Weighted cluster bounds for the Hubbard model with correlated hopping on the triangular lattice at n = 1

Spin-½ electrons move on an infinite two-dimensional lattice. The bond vectors, in the lattice basis, are (1,0), (0,1), (1,1). Each site has six bonds.

  H = Σ_bonds [−t T_ij + κ(X_ij + X_ji)] + Σ_sites U d_i,

with T_ij = Σ_σ (c†_iσ c_jσ + h.c.), n_i = n_i↑ + n_i↓, d_i = n_i↑ n_i↓ and X_ij = Σ_σ (c†_iσ c_jσ + h.c.) n_i,−σ. Here t = 1, κ = 0.6 and U = 1. There is n = 1 electron per site, and e is the ground-state energy per site. How well do clusters of 2 to 8 sites bound e from below?

Bounds are rounded outwards (lower ones down, upper ones up), and levels are rounded down unless marked “about”. Unless stated otherwise, gaps and percentages come from the printed numbers.

Single bonds. Sharing each site's terms equally among its bonds writes H as a sum of two-site operators h.
  3 per cell: h = −T_12 + 0.6(X_12 + X_21) + (1/6)(d_1 + d_2). Its covalent and even ionic singlets form [[0, −0.8], [−0.8, 1/6]]. With N = 0 to 4 electrons the lowest levels are 0, −1, 1/12 − (1/60)√2329 ≥ −0.7210, −1/30 and 1/3.
A bond holds N = 2 on average, and that level lies on the levels' lower convex hull, so e ≥ 3 × [−0.721] = −2.1630.

Upper bounds come from trial states. Uncorrelated sites, filled at random so as to minimize just the on-site terms, have energy 0. A Hartree–Fock state in a quadrupled cell (densities that differ by up to 0.82 on equivalent sites) gives e ≤ −0.5432. Separate strips holding 5/6 of the bonds, in matrix-product states of bond dimension 120, give e ≤ −0.6308. A gap is the distance from a lower bound to −0.6308, relative to the energy 0.6308 gained over the uncorrelated sites.

Anderson's clusters. Averaging a ground state over the lattice's symmetries keeps its energy and gives equivalent terms equal means. So if a cluster operator h has the same total coefficient, for each type of term, as one cell of H − μ Σ n_i, then e − μ = ⟨h⟩, which is at least the lowest level λ of h over all sectors of particle number and Sᶻ. Each bound has its own best μ, and a cluster's means refer to a mixture of the lowest states of h with the right density. The table gives the lower bound on e when each total is shared equally, and when the shares are optimized. Sites are named by position, so 10 is the site at (1,0).
row | sites | shape | bonds | largest sector | equal weights | optimized | gap | seconds
(a) | 00 01 11 | triangle | 3 | 9 | −1.6739 | −1.6739 | 165% | <0.1
(b) | 00 01 10 11 | two triangles | 5 | 36 | −1.4245 | −1.3162 | 109% | <0.1
(c) | 00 01 02 11 12 | three triangles | 7 | 100 | −1.2648 | −1.1213 | 78% | 0.2
(d) | 00 01 02 11 12 22 | four triangles | 9 | 400 | −1.2064 | −1.0480 | 66% | 0.4
(e) | 00 01 10 11 12 21 | four triangles | 9 | 400 | −1.1999 | −1.0132 | 61% | 0.7
(f) | 00 01 10 11 12 21 22 | six triangles | 12 | 1225 | −1.0677 | −0.9225 | 46% | 1
(g) | 00 01 02 10 11 12 21 22 | seven triangles | 14 | 4900 | −1.0800 | −0.9191 | 46% | 14
With equal weights (g) loses to some smaller cluster. Optimized, (d) with 6 sites beats every equal-weight row.

Number the sites as listed, from 1. Row (b) has bonds 12 13 14 24 34. Its optimized weights, at μ = 1.89, round to
  h = −2.29(T_12 + T_13 + T_24 + T_34)/4 − 0.71 T_14 + 1.67(X_12 + X_13 + X_42 + X_43)/4 + 0.76(X_14 + X_41)/2 + 1.17(X_21 + X_24 + X_31 + X_34)/4 + 0.1(d_1 + d_4)/2 + 0.9(d_2 + d_3)/2 − 1.1(n_1 + n_4)/2 − 0.79(n_2 + n_3)/2.
With 0, 1, 2, … electrons the lowest levels are about 0.00, −2.05, −3.180, −3.205, −3.206, −3.12, −3.206, −2.96, −2.78. The proved minimum gives e ≥ −3.2064 + 1.89 = −1.3164. A separate certificate, not shown, has less rounded coefficients, and its own minimum over all particle numbers gives −1.3162.

Row (d) has bonds 12 14 23 24 25 35 45 46 56. Its optimized weights, at μ = 1.78, round to
  h = −1.78(T_12 + T_14 + T_23 + T_35 + T_46 + T_56)/6 − 1.22(T_24 + T_25 + T_45)/3 + 0.8(X_12 + X_14 + X_32 + X_35 + X_64 + X_65)/6 + 1.44(X_21 + X_23 + X_41 + X_46 + X_53 + X_56)/6 + 1.36(X_24 + X_25 + X_42 + X_45 + X_52 + X_54)/6 + 0.27(d_1 + d_3 + d_6)/3 + 0.73(d_2 + d_4 + d_5)/3 − 0.3(n_1 + n_3 + n_6)/3 − 1.48(n_2 + n_4 + n_5)/3.
The levels are about 0.00, −1.55, −2.54, −2.70, −2.827, −2.818, −2.825, −2.828, −2.829, −2.819, −2.830, −2.65, −2.56. The proved minimum gives e ≥ −2.8297 + 1.78 = −1.0497. A separate certificate with less rounded coefficients gives −1.0480.

Row (e) has bonds 12 13 14 24 25 34 36 45 46. Its optimized weights, at μ = 1.71, round to
  h = −0.29(T_12 + T_13)/2 − 0.51 T_14 − 1.02(T_24 + T_34)/2 − 0.15(T_25 + T_36)/2 − 1.03(T_45 + T_46)/2 + 0.15(X_12 + X_13)/2 + 0.22 X_14 + 0.2(X_21 + X_31)/2 + 0.37(X_24 + X_34)/2 + 0.12(X_25 + X_36)/2 + 0.36 X_41 + 0.85(X_42 + X_43)/2 + 0.87(X_45 + X_46)/2 + 0.09(X_52 + X_63)/2 + 0.37(X_54 + X_64)/2 + 0.22 d_1 + 0.34(d_2 + d_3)/2 + 0.27 d_4 + 0.17(d_5 + d_6)/2 − 0.22 n_1 − 0.39(n_2 + n_3)/2 − 0.95 n_4 − 0.15(n_5 + n_6)/2.
The levels are about 0.00, −1.83, −2.57, −2.683, −2.725, −2.726, −2.722, −2.726, −2.723, −2.723, −2.722, −2.52, −2.42. The proved minimum gives e ≥ −2.7263 + 1.71 = −1.0163. A separate certificate with less rounded coefficients gives −1.0132.

Row (f) has bonds 12 13 14 24 25 34 36 45 46 47 57 67. In its certificate, at μ = 1.64, h is the sum over rows of the coefficient times the average of the operators.
operators | equal share | mean at equal shares (uncertified) | optimized coefficient, rounded
T_ij, total −3:
  T_12, T_13, T_25, T_36, T_57, T_67 | 1/2 | 0.88 | −0.28
  T_14, T_24, T_34, T_45, T_46, T_47 | 1/2 | 0.54 | −2.72
d_i, total 1:
  d_1, d_2, d_3, d_5, d_6, d_7 | 6/7 | 0.28 | 0.6
  d_4 | 1/7 | 0.07 | 0.4
X_ij, total 3.6:
  X_12, X_13, X_21, X_25, X_31, X_36, X_52, X_57, X_63, X_67, X_75, X_76 | 1/2 | 0.35 | 0.38
  X_14, X_24, X_34, X_54, X_64, X_74 | 1/4 | 0.16 | 0.91
  X_41, X_42, X_43, X_45, X_46, X_47 | 1/4 | 0.05 | 2.31
n_i, total −1.64:
  n_1, n_2, n_3, n_5, n_6, n_7 | 6/7 | 1.06 | −0.57
  n_4 | 1/7 | 0.66 | −1.07
The levels are about 0.00, −1.82, −2.42, −2.49, −2.552, −2.564, −2.564, −2.559, −2.561, −2.560, −2.562, −2.559, −2.558, −2.37, −2.28. The proved minimum gives e ≥ −2.5638 + 1.64 = −0.9238. A separate certificate with less rounded coefficients gives −0.9225. Equal weights let ⟨n_1⟩ exceed ⟨n_4⟩ by 0.40, and the optimum brings both to about 1.00.

Reweighting (f) gains 0.1452, or 33% of its gap at equal weights. By the unrounded bounds of separate runs, reweighting only X_ij gives 29% of that gain, only T_ij gives 23%, only n_i gives 23% and only d_i gives 17%. Reweighting all but X_ij gives 62%, all but T_ij gives 59%, all but n_i gives 59% and all but d_i gives 95%.

The gap 0.2917 of (f) splits among the terms of H by the difference of their uncertified means:
term | coefficient per site | mean in the bound | in the best trial state | part of the gap
T_ij | −3 | 0.4353 | 0.3669 | 0.205
d_i | 1 | 0.2321 | 0.2608 | 0.029
X_ij | 3.6 | 0.0420 | 0.0581 | 0.058

Result: −0.9191 ≤ e ≤ −0.6308, a gap of 46%. The lower bound comes from row (g), by a separate certificate that is not shown. The best mean-field energy found, −0.5432, is too high by 0.0876 to 0.3759.